Spin conditions in density-matrix bounds: methyl azide (CH₃NNN) with C–N1 at 2.9 Å, (6e, 6o)

The model geometry is Cs, with these bond lengths in Å: C–N1 1.43; N1–N2 1.22; N2–N3 1.13; C–H1, C–H2 1.10; C–H3 1.09. Angles: N1–N2–N3 180°, N2–N1–C 122°, H3–C–N1 108°, H1–C–N1 112°. Dihedrals: H1–C–N1–N2 −61°, N2–N1–C–H3 180°. From there C–N1 is set to 2.9 Å, the pieces moving rigidly. H is the Coulomb Hamiltonian of 6 electrons in the 6 natural orbitals of a CASSCF/cc-pVDZ solution, averaged equally over ³A′ and ¹A′, with 12 inner orbitals (10 a′, 2 a″) kept full. This finite model is defined by its integrals in double precision, and its lower bounds say nothing about the continuum.

Orbitals (Cs labels; main atomic weights):
1 (a′): π(N–N); N2 2p 60%, N3 2p 28%
2 (a″): mixed; N3 2p 56%, N1 2p 38%
3 (a′): σ(C–N1); C 2p 42%, N1 2p 35%
4 (a′): σ*(C–N1); C 2p 44%, N1 2p 30%
5 (a″): π*(N–N); N2 2p 39%, N3 2p 34%
6 (a′): π*(N–N); N2 2p 40%, N3 2p 38%

The determinant Φ with occupations |221100⟩ and unpaired spins up lies at −202.7758 hartree. E is H's lowest triplet eigenvalue, in millihartree (mEh) from there, and −E will be called the correlation energy. How much does each way of imposing the spin tighten the lower bound, and can the bounds order the triplet and the singlet of this H?

Energy bounds are rounded outwards (lower ones down, upper ones up). The gaps and percentages that follow come from the printed numbers.

⟨H⟩ is linear in the one- and two-electron density matrices (the moments), so its minimum under conditions that every state obeys is a lower bound, here certified in interval arithmetic. The minimizing moments are called the optimum. With annihilators a, occupations n = a†a and their total N, ⟨B†B⟩ ≥ 0 for any linear combination B of monomials aa (D), a†a† (Q) or a†a (G). For aaa (T1) or a†aa (T2), the three-electron terms cancel in ⟨B†B + BB†⟩ ≥ 0. T2′ is ⟨B†B + CC†⟩ ≥ 0, where C is of type a†aa and B adds single annihilators to it.

Full CI (93 ³A′ functions) gives a state Ψ with the leading weights |221100⟩ 0.915, |201120⟩ 0.023, |121101⟩ 0.015, |021102⟩ 0.011, |211011⟩ 0.0066, |210111⟩ 0.0061 and occupations 1.938, 1.923, 0.999, 0.996, 0.077, 0.067. Ψ proves E ≤ −99.550 and is numerically exact, so a lower bound's gap to that is its own slack. The lowest singlet (¹A′, led by |222000⟩ 0.599, |220200⟩ 0.317) is at most −106.709, the lowest quintet (⁵A′, led by |211110⟩ 0.934, |111111⟩ 0.032) is at most 143.5 and the lowest septet (⁷A′, led by |111111⟩ 1.00) is at most 492.6.

With only ⟨X(N − 6)⟩ = 0, for X = 1 or a†a, every spin is admitted, so the singlet caps the bound at −106.709. ⟨X(S_z − 1)⟩ = 0 admits every S ≥ 1. ⟨S²⟩ = 2 on spin-averaged moments admits mixtures, such as 2/3 singlet and 1/3 quintet (2/3×0 + 1/3×6 = 2). Those trial states give 2/3×(−106.709) + 1/3×143.5 ≈ −23.3, which is above E, so this mixture does no harm. One can also fix ⟨S²⟩ together with any S_z of the triplet. In the top component, S_z = 1, which is Ψ's and has 4 ↑ and 2 ↓ electrons, ⟨S₋S₊⟩ = 2 − 1×2 = 0, so ⟨XS₊⟩ = 0 as well.

Lower bounds on E, with gaps over the correlation energy:
imposed | moments | DQG | DQG+T1 | DQG+T1+T2′ | seconds | ⟨S²⟩ at DQG
no spin | 204 | −124.5 (25%) | −111.98 (12%) | −108.21 (8.7%) | 0.05/0.08/0.4 | 0.17
S², averaged | 204 | −118.17 (19%) | −104.62 (5.1%) | −101.157 (1.6%) | 0.04/0.08/0.4 | 2.00
S_z = 1 alone | 500 | −106.65 (7.1%) | −102.03 (2.5%) | −100.329 (0.78%) | 0.2/0.3/1.9 | 2.00
S², S_z = 0 | 500 | −116.61 (17%) | −104.34 (4.8%) | −101.088 (1.5%) | 0.1/0.3/1.9 | 2.00
S², S_z = 1, S₊ | 500 | −106.52 (7.0%) | −102.00 (2.5%) | −100.224 (0.68%) | 0.2/0.3/1.9 | 2.00

The top component closes 63% of the averaged DQG gap.

Even in the top component, the DQG optimum violates T1, for example on orbitals 1 [π(N–N)], 2 [mixed] and 5 [π*(N–N)]. Take B₁ = a₅↓a₂↑a₁↓ and B₂ = a₅↑a₂↓a₁↓ (braces are anticommutators).
rounded mean of | Ψ | DQG
{B₁†, B₁} = n₁↓n₂↑n₅↓ + (1−n₁↓)(1−n₂↑)(1−n₅↓) = 1 − n₁↓ − n₂↑ − n₅↓ + n₁↓n₂↑ + n₁↓n₅↓ + n₂↑n₅↓ | 0.015 | 0.024
{B₂†, B₂} = n₁↓n₂↓n₅↑ + (1−n₁↓)(1−n₂↓)(1−n₅↑) | 0.008 | 0.001
{B₁†, B₂} = [n₁↓ + (1−n₁↓)]a†₂↑a†₅↓a₅↑a₂↓ = a†₂↑a†₅↓a₅↑a₂↓ | −0.011 | −0.012
For B = B₁ + 2B₂, the last column gives ⟨B†B + BB†⟩ = 0.024 + 4×0.001 − 4×0.012 = −0.020, against 0.003 in Ψ. Alone, this 2×2 block gives E ≥ −106.42, closing 1.4% of the gap.

There too, the DQG optimum violates T2, for example on orbitals 1 [π(N–N)], 2 [mixed] and 5 [π*(N–N)]. Take B₁ = a†₂↓a₂↑a₁↓ and B₂ = a†₅↓a₅↑a₁↓.
rounded mean of | Ψ | DQG
{B₁†, B₁} = n₁↓n₂↑(1−n₂↓) + (1−n₁↓)(1−n₂↑)n₂↓ = n₂↓ + n₁↓n₂↑ − n₁↓n₂↓ − n₂↑n₂↓ | 0.0159 | 0.0321
{B₂†, B₂} = n₁↓n₅↑(1−n₅↓) + (1−n₁↓)(1−n₅↑)n₅↓ | 0.0089 | 0.0011
{B₁†, B₂} = [n₁↓ + (1−n₁↓)]a†₂↑a†₅↓a₅↑a₂↓ = a†₂↑a†₅↓a₅↑a₂↓ | −0.0107 | −0.0120
In the last column the cross term's size exceeds the Cauchy–Schwarz limit √(0.0321×0.0011) = 0.0059. For B = B₁ + 2B₂, ⟨B†B + BB†⟩ = 0.0321 + 4×0.0011 − 4×0.0120 = −0.0115, against 0.0087 in Ψ. Alone, this 2×2 block gives E ≥ −106.48, closing 0.6% of the gap.

With averaged moments, the DQG optimum violates T1, for example on orbitals 1 [π(N–N)], 3 [σ(C–N1)], 4 [σ*(C–N1)] and 6 [π*(N–N)]. Take B₁ = a₆↑a₃↑a₁↑ and B₂ = a₆↑a₄↑a₁↑.
rounded mean of | averaged Ψ | DQG
{B₁†, B₁} = n₁↑n₃↑n₆↑ + (1−n₁↑)(1−n₃↑)(1−n₆↑) = 1 − n₁↑ − n₃↑ − n₆↑ + n₁↑n₃↑ + n₁↑n₆↑ + n₃↑n₆↑ | 0.009 | −0.005
{B₂†, B₂} = n₁↑n₄↑n₆↑ + (1−n₁↑)(1−n₄↑)(1−n₆↑) | 0.009 | −0.006
{B₁†, B₂} = [n₁↑n₆↑ − (1−n₁↑)(1−n₆↑)]a†₃↑a₄↑ = −(1 − n₁↑ − n₆↑)a†₃↑a₄↑ | 0.009 | 0.015
The last column's −0.006 for B₂ is already impossible, and the cross term makes it worse. For B = B₁ − B₂, ⟨B†B + BB†⟩ = −0.005 − 0.006 − 2×0.015 = −0.041, against 0.000 in the averaged Ψ.

The singlet is bounded with averaged moments and ⟨S²⟩ = 0. With the top component's bounds and the two trial energies, that encloses its height above the triplet.
conditions | singlet ≥ | at least | at most
DQG | −122.92 | −122.92 − (−99.550) = −23.370 | −106.709 − (−106.52) = −0.189
DQG+T1 | −111.64 | −111.64 − (−99.550) = −12.090 | −106.709 − (−102.00) = −4.709
DQG+T1+T2′ | −108.150 | −108.150 − (−99.550) = −8.600 | −106.709 − (−100.224) = −6.485
DQG proves that the singlet is the lower of the two in these orbitals, and the last rung pins the splitting to a width of 2.115, or 30% of the trial energies' difference.